Casimir bounds for a Heisenberg magnet on a graph of six sites and nine bonds

Site i has spin sᵢ and spin vector Sᵢ (ħ = 1). Enclose the lowest eigenvalue E₀ of
  (a) H = 4S₁·S₂ + 2S₁·S₃ + 5S₂·S₃ + 5S₂·S₄ + 4S₃·S₄ + 5S₃·S₅ + 5S₃·S₆ + 5S₄·S₅ + 5S₄·S₆, with spin 1/2 on sites 1, 2, 3 and 4; 1 on sites 5 and 6
  (b) H = 2S₁·S₂ + 2S₁·S₃ + S₂·S₃ + S₂·S₄ + 2S₃·S₄ + S₃·S₅ + S₃·S₆ + S₄·S₅ + S₄·S₆, with spin 3/2 on sites 1 and 2; 2 on sites 3 and 4; 1 on sites 5 and 6
  (c) H = S₁·S₂ + S₁·S₃ + S₂·S₃ + S₂·S₄ + S₃·S₄ + S₃·S₅ + S₃·S₆ + S₄·S₅ + S₄·S₆, with all spins 1/2

Bounds are rounded outwards (lower ones down, upper ones up). Percentages come from the rounded numbers as printed.

(a) Giving each term its own lowest eigenvalue, E₀ ≥ −35. Larger blocks can do better, and the addition of angular momenta solves some of them.

If the spins of two groups of sites add up to p ≥ q, the scalar product of their spin vectors is at least −q(p + 1). Allowing stars (a site with some of its neighbours), write H as the sum of the left sides in
  4S₁·S₂ ≥ −4·(1/2)·(3/2) = −3
  S₃·(S₂ + S₅ + S₆) ≥ −(1/2)·(7/2) = −7/4
  2S₃·(S₂ + S₄ + S₅ + S₆) ≥ −2·(1/2)·4 = −4
  2S₃·(S₁ + S₂ + S₄ + S₅ + S₆) ≥ −2·(1/2)·(9/2) = −9/2
  5S₄·(S₂ + S₅ + S₆) ≥ −5·(1/2)·(7/2) = −35/4
The shared terms add up: 1 + 2 + 2 = 5 for S₂·S₃, S₃·S₅, S₃·S₆; 2 + 2 = 4 for S₃·S₄. So E₀ ≥ −22.

Over all pairs of a group with total spin S, Σ Sᵢ·Sⱼ = [S(S+1) − Σ sᵢ(sᵢ+1)]/2. Allowing fully connected groups, write H as the sum of the left sides in
  2S₁·S₂ ≥ −2·(1/2)·(3/2) = −3/2
  2S₃·(S₅ + S₆) ≥ −2·(1/2)·3 = −3
  3S₃·(S₂ + S₄ + S₅ + S₆) ≥ −3·(1/2)·4 = −6
  4S₄·(S₂ + S₅ + S₆) ≥ −4·(1/2)·(7/2) = −7
  S₄·(S₂ + S₃ + S₅ + S₆) ≥ −(1/2)·4 = −2
  2[S₁·S₂ + S₁·S₃ + S₂·S₃] ≥ 2(3/4 − 3·(3/4))/2 = −3/2
Here 2 + 2 = 4 for S₁·S₂; 2 + 3 = 5 for S₃·S₅, S₃·S₆; 3 + 2 = 5 for S₂·S₃; 3 + 1 = 4 for S₃·S₄; 4 + 1 = 5 for S₂·S₄, S₄·S₅, S₄·S₆. So E₀ ≥ −21. Allowing bipartite blocks (two groups with every bond between them) gains nothing.

For an upper bound, take the state with
  S₂ + S₅ + S₆ (spin 5/2) and S₁ + S₃ + S₄ (spin 3/2) coupled to spin 1 up, with scalar product −21/4 and ⟨S₁ᶻ⟩ = ⟨S₃ᶻ⟩ = ⟨S₄ᶻ⟩ = −1/4, ⟨S₂ᶻ⟩ = 7/20, ⟨S₅ᶻ⟩ = ⟨S₆ᶻ⟩ = 7/10
In a group of sites at its largest spin p, Sᵢ acts as sᵢ/p times the group's spin, and an inner bond gives sᵢsⱼ. The moments follow from a rule: if spins p and q are coupled to total spin S with Sᶻ = S, the first has the mean z component [S(S+1) + p(p+1) − q(q+1)]/(2S + 2). This gives ⟨H⟩ = 4·(−7/20) + 2·(1/4) + 5·(−7/20) + 5·(−7/20) + 4·(1/4) + 5·(−7/10) + 5·(−7/10) + 5·(−7/10) + 5·(−7/10) = −87/5 = −17.4.

Hence −21 ≤ E₀ ≤ −17.4, a gap of 21% of the trial energy's depth below the spectrum's mean (at 0). Numerically (uncertified) E₀ ≈ −18.0352, so the lower bound has 82% of the slack.

(b) Term by term, E₀ ≥ −99/2.

Allowing stars, write H as the sum of the left sides in
  S₁·S₂ ≥ −(3/2)·(5/2) = −15/4
  S₁·(S₂ + S₃) ≥ −(3/2)·(9/2) = −27/4
  S₃·(S₁ + S₂ + S₄ + S₅ + S₆) ≥ −2·8 = −16
  S₄·(S₂ + S₃ + S₅ + S₆) ≥ −2·(13/2) = −13
Here 1 + 1 = 2 for S₁·S₂, S₁·S₃, S₃·S₄. So E₀ ≥ −79/2 = −39.5.

Allowing fully connected groups, write H as the sum of the left sides in
  S₂·S₄ ≥ −(3/2)·3 = −9/2
  S₁·(S₂ + S₃) ≥ −27/4
  S₁·S₂ + S₁·S₃ + S₂·S₃ ≥ (0 − 2·(15/4) − 6)/2 = −27/4
  S₃·S₄ + S₃·S₅ + S₄·S₅ ≥ (0 − 2·6 − 2)/2 = −7
  S₃·S₄ + S₃·S₆ + S₄·S₆ ≥ −7
Here 1 + 1 = 2 for S₁·S₂, S₁·S₃, S₃·S₄. So E₀ ≥ −32. Allowing bipartite blocks gains nothing.

For an upper bound, take the state with
  S₁ + S₄ (spin 7/2) and S₂ + S₃ (spin 7/2) coupled to spin 0, with scalar product −63/4
  S₅ᶻ = S₆ᶻ = 1
A bond between separate factors of the state gives ⟨Sᵢᶻ⟩⟨Sⱼᶻ⟩. This gives ⟨H⟩ = 2·(−81/28) + 2·(−27/7) + 3 − 27/7 + 2·(−36/7) = −345/14 ≤ −24.6428.

Hence −32 ≤ E₀ ≤ −24.6428, a gap of 30% of the trial energy's depth below the spectrum's mean (at 0). Numerically E₀ ≈ −25.5771, so the lower bound has 87% of the slack.

(c) Term by term, E₀ ≥ −27/4.

Allowing stars, write H as the sum of the left sides in
  S₁·S₂ ≥ −(1/2)·(3/2) = −3/4
  S₃·(S₁ + S₂ + S₄ + S₅ + S₆) ≥ −(1/2)·(7/2) = −7/4
  S₄·(S₂ + S₅ + S₆) ≥ −(1/2)·(5/2) = −5/4
So E₀ ≥ −15/4 = −3.75.

Allowing fully connected groups, write H as the sum of the left sides in
  (1/5)S₂·(S₁ + S₄) ≥ −(1/5)·(1/2)·2 = −1/5
  (2/5)S₃·(S₅ + S₆) ≥ −(2/5)·(1/2)·2 = −2/5
  (1/5)S₃·(S₁ + S₅ + S₆) ≥ −(1/5)·(1/2)·(5/2) = −1/4
  (3/5)S₄·(S₂ + S₅ + S₆) ≥ −(3/5)·(1/2)·(5/2) = −3/4
  (4/5)[S₁·S₂ + S₁·S₃ + S₂·S₃] ≥ (4/5)(3/4 − 3·(3/4))/2 = −3/5
  (1/5)[S₂·S₃ + S₂·S₄ + S₃·S₄] ≥ (1/5)(3/4 − 3·(3/4))/2 = −3/20
  (2/5)[S₃·S₄ + S₃·S₅ + S₄·S₅] ≥ (2/5)(3/4 − 3·(3/4))/2 = −3/10
  (2/5)[S₃·S₄ + S₃·S₆ + S₄·S₆] ≥ −3/10
Here 1/5 + 4/5 = 1 for S₁·S₂, S₁·S₃; 1/5 + 3/5 + 1/5 = 1 for S₂·S₄; 2/5 + 1/5 + 2/5 = 1 for S₃·S₅, S₃·S₆; 3/5 + 2/5 = 1 for S₄·S₅, S₄·S₆; 4/5 + 1/5 = 1 for S₂·S₃; 1/5 + 2/5 + 2/5 = 1 for S₃·S₄. So E₀ ≥ −2.95. Allowing bipartite blocks gains nothing.

For an upper bound, take 2a + 2b − c, where a = (1,2)(3,5)(4,6), b = (1,2)(3,6)(4,5), c = (1,5)(2,4)(3,6) are products of singlets (↑↓ − ↓↑)/√2. Between two of them, Sᵢ·Sⱼ is −3/4 or 3/4 times the overlap if their bonds link i to j in an odd or even number of steps, and otherwise 0. So
  ⟨a|H|a⟩ = (3/4)(−1 − 1 − 1) = −9/4
  ⟨a|b⟩ = 1/2, ⟨a|H|b⟩ = (3/8)(−1 + 1 − 1 − 1 − 1 − 1) = −3/2
  ⟨a|c⟩ = −1/4, ⟨a|H|c⟩ = (−3/16)(−1 + 1 − 1 − 1 + 1 − 1 − 1 − 1 − 1) = 15/16
  ⟨b|H|b⟩ = (3/4)(−1 − 1 − 1) = −9/4
  ⟨b|c⟩ = −1/2, ⟨b|H|c⟩ = (−3/8)(−1 − 1 − 1 − 1) = 3/2
  ⟨c|H|c⟩ = (3/4)(−1 − 1) = −3/2
and ⟨H⟩ = [4·(−9/4) + 8·(−3/2) − 4·(15/16) + 4·(−9/4) − 4·(3/2) − 3/2]/[4 + 8·(1/2) − 4·(−1/4) + 4 − 4·(−1/2) + 1] = −165/64 ≤ −2.5781.

Hence −2.95 ≤ E₀ ≤ −2.5781, a gap of 14% of the trial energy's depth below the spectrum's mean (at 0). Numerically E₀ ≈ −2.6046, so the lower bound has 93% of the slack.